When do the charges 1 and −2 bind the state (2,0,1)?

An electron in ℝ³ has H = −½Δ − 1/r_A + 2/r_B in atomic units, with A and B fixed R apart. In ξ = (r_A+r_B)/R and η = (r_B−r_A)/R, that state has axial angular momentum m = 1, 2 nodes in ξ and no node in η. We enclose the critical distance R* beyond which its energy E is negative.

Bounds are rounded outwards (lower ones down, upper ones up). Gaps and percentages come from the printed bounds, and the last table's shares are rounded down.

Far apart it is A's n = 4 parabolic state with n₁ = 2 and n₂ = 0, and E ≈ −1/32 + 2/R − 24/R², whose first two terms cancel at R = 64. By scaling, a level once bound stays so as R grows. At zero energy, 2r_Ar_B·H splits into X = −∂(ξ²−1)∂ + 1/(ξ²−1) + Rξ and Y = −∂(1−η²)∂ + 1/(1−η²) − 3Rη. The state is bound exactly when X's third eigenvalue α and Y's lowest β have α + β < 0.
Put κ² = 2R and x = κ(ξ−1). Expand in Laguerre functions, f = √x e^(−x/2) Σ cₖLₖ⁽¹⁾(x), whose squared norms go as the binomials C(k+1,1). X is the diagonal κ(2k+2) + κ²/2 + ¼, plus D†D with D = x d/dx + ½, minus 0.5κ/(x+2κ). D†D is a sum of squares, Σ ¼C(k+1,1)[k·cₖ₋₁ − (k+2)cₖ₊₁]². The last term is −1/4 plus more squares, since f²x/(x+2κ) is the minimum of (f−d)² + xd²/(2κ) over a second series d with coefficients dₖ. On series Σ (2l+1)uₗPₗ⁽¹⁾(η) of associated Legendre functions, Y has the form Σ C(l+1,2)[(2l+1)(l²+l−3R)uₗ² + 3R(l+2)(uₗ−uₗ₊₁)²]. Dropping squares lowers every eigenvalue, setting coefficients to zero raises it, and the negative pivots of Gaussian elimination count a form's negative eigenvalues. Forms are shown rounded, but their pivots come from the exact ones.

Take κ = 9, so R = 40.5, and drop the squares that reach k ≥ 4 or l ≥ 7. X − 95 leaves a tail ≥ 35.5 and
−36.5c₀² − 37c₁² − 1.5c₂² + 70c₃² + 0.25(2c₁)² + 0.5(c₀ − 3c₂)² + 0.75(2c₁ − 4c₃)² + 0.25(c₀ − d₀)² + 0.5(c₁ − d₁)² + 0.75(c₂ − d₂)² + (c₃ − d₃)² + 0.02778(d₀ − d₁)² + 0.08333(d₁ − d₂)² + 0.1667(d₂ − d₃)²,
with the pivots 0.278 (d₀), −36.0 (c₀), 0.608 (d₁), −32.9 (c₁), 0.989 (d₂), 3.24 (c₂), 1.13 (d₃), 83.2 (c₃), so α ≥ 95. Y + 95 leaves a tail ≥ 29.5 and this matrix:
l | diagonal | to l+1 | pivot
1 | 291 | −364.5 | 291
2 | 1515 | −1458 | 1058
3 | 4494 | −3645 | 2486
4 | 10350 | −7290 | 5005
5 | 20625 | −12758 | 10006
6 | 16989 | – | 724
With no negative pivot, β ≥ −95, so R* ≥ 40.5.

Take κ = 10.5, so R = 55.125, and zero the coefficients with k ≥ 4 or l ≥ 7. X − 125 leaves the form
−48.88c₀² − 55.75c₁² − 20.63c₂² + 56.5c₃² + 0.25(2c₁)² + 0.5(c₀ − 3c₂)² + 0.75(2c₁ − 4c₃)² + (3c₂)² + 1.25(4c₃)² + 0.25(c₀ − d₀)² + 0.5(c₁ − d₁)² + 0.75(c₂ − d₂)² + (c₃ − d₃)² + 0.02381(d₀ − d₁)² + 0.07143(d₁ − d₂)² + 0.1429(d₂ − d₃)² + 0.2381d₃²,
with the pivots 0.274 (d₀), −48.4 (c₀), 0.593 (d₁), −51.7 (c₁), 0.956 (d₂), −6.92 (c₂), 1.36 (d₃), 89.5 (c₃), so α < 125. Y + 125 leaves this matrix:
l | diagonal | to l+1 | pivot
1 | 381 | −496.1 | 381
2 | 1965 | −1985 | 1319
3 | 5754 | −4961 | 2768
4 | 13050 | −9923 | 4158
5 | 25575 | −17364 | 1897
6 | 45591 | – | −113363
With one negative pivot, β < −125, so R* < 55.125.

With R tuned, longer cuts close in on R*:
Laguerre terms | Legendre terms | R* ≥ | R* < | gap/R* | time
4 | 2 | 24 | 666 | 1325% | 20 ms
4 | 4 | 32.7 | 63.0 | 63% | 20 ms
4 | 6 | 41.8 | 50.2 | 17% | 20 ms
6 | 8 | 48.09 | 48.55 | 0.95% | 40 ms
6 | 10 | 48.408 | 48.473 | 0.13% | 40 ms
9 | 10 | 48.4597 | 48.4678 | 0.017% | 60 ms
9 | 12 | 48.466198 | 48.466280 | 0.00017% | 50 ms
13 | 14 | 48.4662667 | 48.4662670 | 6.2×10⁻⁷% | 80 ms
The estimate 64 was 32% too large.

Past 48.5, separation at E < 0 encloses the energy:
R | E | share of −1/32, at least | large-R series
53 | [−0.00268, −0.00188] | 6.0% | −0.00206
63 | [−0.00542, −0.00541] | 17% | −0.00555
78 | [−0.00947, −0.00946] | 30% | −0.00955
97 | [−0.0132, −0.0131] | 41% | −0.0132
150 | [−0.0190, −0.0189] | 60% | −0.0190
240 | [−0.0234, −0.0233] | 74% | −0.0233